Ground-space overlaps and the gap of a 5-state chain with a matrix-product ground state

On an infinite chain with the states |0⟩, |1⟩, |2⟩, |3⟩, |4⟩, Ω has amplitudes ⋯A(s₁)A(s₂)⋯, where
A(0) = [[1,0,0], [0,−2,0], [0,0,−1]]
A(1) = [[0,1,0], [0,0,−1], [−2,0,0]]
A(2) = [[2,0,0], [0,2,0], [0,0,1]]
A(3) = [[0,1,0], [0,0,1], [1,0,0]]
A(4) = [[0,0,2], [1,0,0], [0,2,0]]
In H = Σhᵢ, each h projects 2 adjacent sites on the kernel of their density matrix in Ω. Bound the bulk gap Δ.

All bounds are rounded outwards (lower ones down, upper ones up). Percentages come from the printed bounds.

The entries of A(s₁)A(s₂) give the 2-site states that occur in Ω:
(1,1): |00⟩ + 2|02⟩ + |14⟩ + 2|20⟩ + 4|22⟩ + |34⟩ − 4|41⟩ + 2|43⟩
(1,2): |01⟩ + |03⟩ − 2|10⟩ + 2|12⟩ + 2|21⟩ + 2|23⟩ − 2|30⟩ + 2|32⟩ + 4|44⟩
(1,3): 2|04⟩ − |11⟩ + |13⟩ + 4|24⟩ − |31⟩ + |33⟩ − 2|40⟩ + 2|42⟩
(2,1): −2|04⟩ + 2|11⟩ − |13⟩ + 2|24⟩ − 2|31⟩ + |33⟩ + |40⟩ + 2|42⟩
(2,2): 4|00⟩ − 4|02⟩ − 2|14⟩ − 4|20⟩ + 4|22⟩ + 2|34⟩ + |41⟩ + |43⟩
(2,3): 2|01⟩ − 2|03⟩ + |10⟩ − |12⟩ − 2|21⟩ + 2|23⟩ − |30⟩ + |32⟩ + 2|44⟩
(3,1): 2|01⟩ − |03⟩ − 2|10⟩ − 4|12⟩ − 2|21⟩ + |23⟩ + |30⟩ + 2|32⟩ + 2|44⟩
(3,2): −2|04⟩ − 2|11⟩ − 2|13⟩ + 2|24⟩ + |31⟩ + |33⟩ − 4|40⟩ + 4|42⟩
(3,3): |00⟩ − |02⟩ − 4|14⟩ − |20⟩ + |22⟩ + 2|34⟩ − 2|41⟩ + 2|43⟩
They span 9 of 25 dimensions. Products of length 2 span all 3×3 matrices and 3 sites have exactly 9 zero-energy states. So on any longer stretch those differ only by their end indices, and Ω is the infinite chain's only one.

Lower bounds. Let εₘ be the least nonzero level of m consecutive terms with open ends. Terms more than 1 apart commute, so their products are ≥ 0, and ‖h‖ ≤ 1. Squaring the block and adding its translates, as Knabe did, then gives Δ ≥ (mεₘ − 1)/(m − 1), which no length below makes positive. A semidefinite program also finds a γ for which H² − γH splits into positive m-term pieces and positive distant products, so Δ ≥ γ.
m | largest matrix | εₘ ≥ | unknowns in the program | γ | seconds
2 | 42 | 0.0812 | 51 | fails (≈ −0.53) | 0.07
3 | 209 | 0.0847 | 2301 | 0.00559 | 7

The transfer map E(X) = ΣA(s)XA(s)ᵀ is [[5,2,4], [1,8,2], [5,4,2]] on X₁₁,X₂₂,X₃₃ and [[2,0,2], [2,4,3], [−1,4,1]] on X₁₂,X₂₃,X₃₁ (likewise transposed). From (x − 11)(x² − 4x − 8)(x³ − 7x² + 4x − 8)² = 0 its top eigenvalue is λ = 11, with left eigenvector L = diag(19, 34, 16) and right R = diag(1, 1, 1). The next in modulus is 6.577, so the correlation length is 1.94.

Inner products of n-site ground states are entries of Eⁿ, here block by block:
E²: [[47,42,32], [23,74,24], [39,50,32]]; [[2,8,6], [9,28,19], [5,20,11]]
E³: [[437,558,336], [309,734,288], [405,606,320]]; [[14,56,34], [55,188,121], [39,124,81]]
They fix δ = ‖G_XY G_YZ − G_XYZ‖, where G projects on the zero-energy states of adjacent stretches X, Y, Z. Following Fannes, Nachtergaele and Werner, cover the chain by blocks XY of m terms, s = |X| = |Z| sites apart. Each is at least εₘ(1 − G), and those projectors add up to an operator with gap at least 1 − 2δ. Averaging over the s placements gives Δ ≥ (s/m)εₘ(1 − 2δ):
2+1+2 sites: δ ≤ 0.724, no bound
2+2+2 sites: δ ≤ 0.397, Δ ≥ (2/3)·0.0847·0.206 ≥ 0.0116
Nachtergaele's martingale method instead sorts an excitation by the leftmost site Z at which it leaves the ground space. If YZ has n sites and m terms, X is infinite and δ√n < 1, then Δ ≥ εₘ(1 − δ√n)²/m:
∞+2+1 sites: δ ≤ 0.401, δ√3 ≤ 0.695, Δ ≥ 0.0812·0.305²/2 ≥ 0.00377
∞+3+1 sites: δ ≤ 0.241, δ√4 ≤ 0.482, Δ ≥ 0.0847·0.518²/3 ≥ 0.00757

One site has density matrix [[171,0,−114,0,0], [0,117,0,−47,0], [−114,0,228,0,0], [0,−47,0,69,0], [0,0,0,0,174]]/759. A single mode Σₓe^(ikx)(Oₓ − ⟨O⟩)Ω is orthogonal to Ω, so Δ is at most its energy f/S, where f and S are the Fourier sums over all x of ⟨O₀†HOₓ⟩ and of the connected Cₓ = ⟨O₀†Oₓ⟩. Cₓ and S come from unrounded values. The 9 best distinct bounds from the |s⟩⟨t|, with k the best multiple of π/2 or π/3 for each O:
O | ⟨O⟩ | C₀, C₁, C₂ | f | k | S | Δ ≤
|0⟩⟨2| | −38/253 | 0.278, 312/5819, 0.0254 | 0.3535 + 0.01063 cos k | 0 | 0.4866 | 0.749
|1⟩⟨2| | 0 | 76/253, 272/8349, 0.0107 | 0.3392 − 0.06619 cos k | 0 | 0.4195 | 0.651
|2⟩⟨0| | −38/253 | 0.203, 312/5819, 0.0254 | 0.231 + 0.00549 cos k | 0 | 0.411 | 0.576
|2⟩⟨1| | 0 | 39/253, 272/8349, 0.0107 | 0.1592 + 0.01025 cos k | 0 | 0.2733 | 0.621
|2⟩⟨3| | 0 | 1/11, 16/759, 40/2783 | 0.0931 − 0.00163 cos k | 0 | 0.198 | 0.462
|2⟩⟨4| | 0 | 58/253, 416/8349, 0.0282 | 0.2328 − 0.002675 cos k | 0 | 0.4699 | 0.490
|4⟩⟨0| | 0 | 57/253, −16/8349, 18/30613 | 0.2195 − 0.08620 cos k | 0 | 0.2412 | 0.553
|4⟩⟨2| | 0 | 76/253, 416/8349, 0.0282 | 0.2955 − 0.05162 cos k | 0 | 0.5410 | 0.451
|4⟩⟨3| | 0 | 1/11, 170/8349, 28/2783 | 0.0884 − 0.00401 cos k | 0 | 0.180 | 0.469
Optimizing a plane wave of one tensor that replaces the A's on 1, 2, 3 sites (36, 180, 900 parameters, 8 s) gives Δ ≤ 0.0849, 0.0737, 0.0714 at k = 0.

So 0.0116 ≤ Δ ≤ 0.0714, a width of 84% of the upper bound. Overlapping blocks reach 16% of the upper bound, and the martingale method 11%.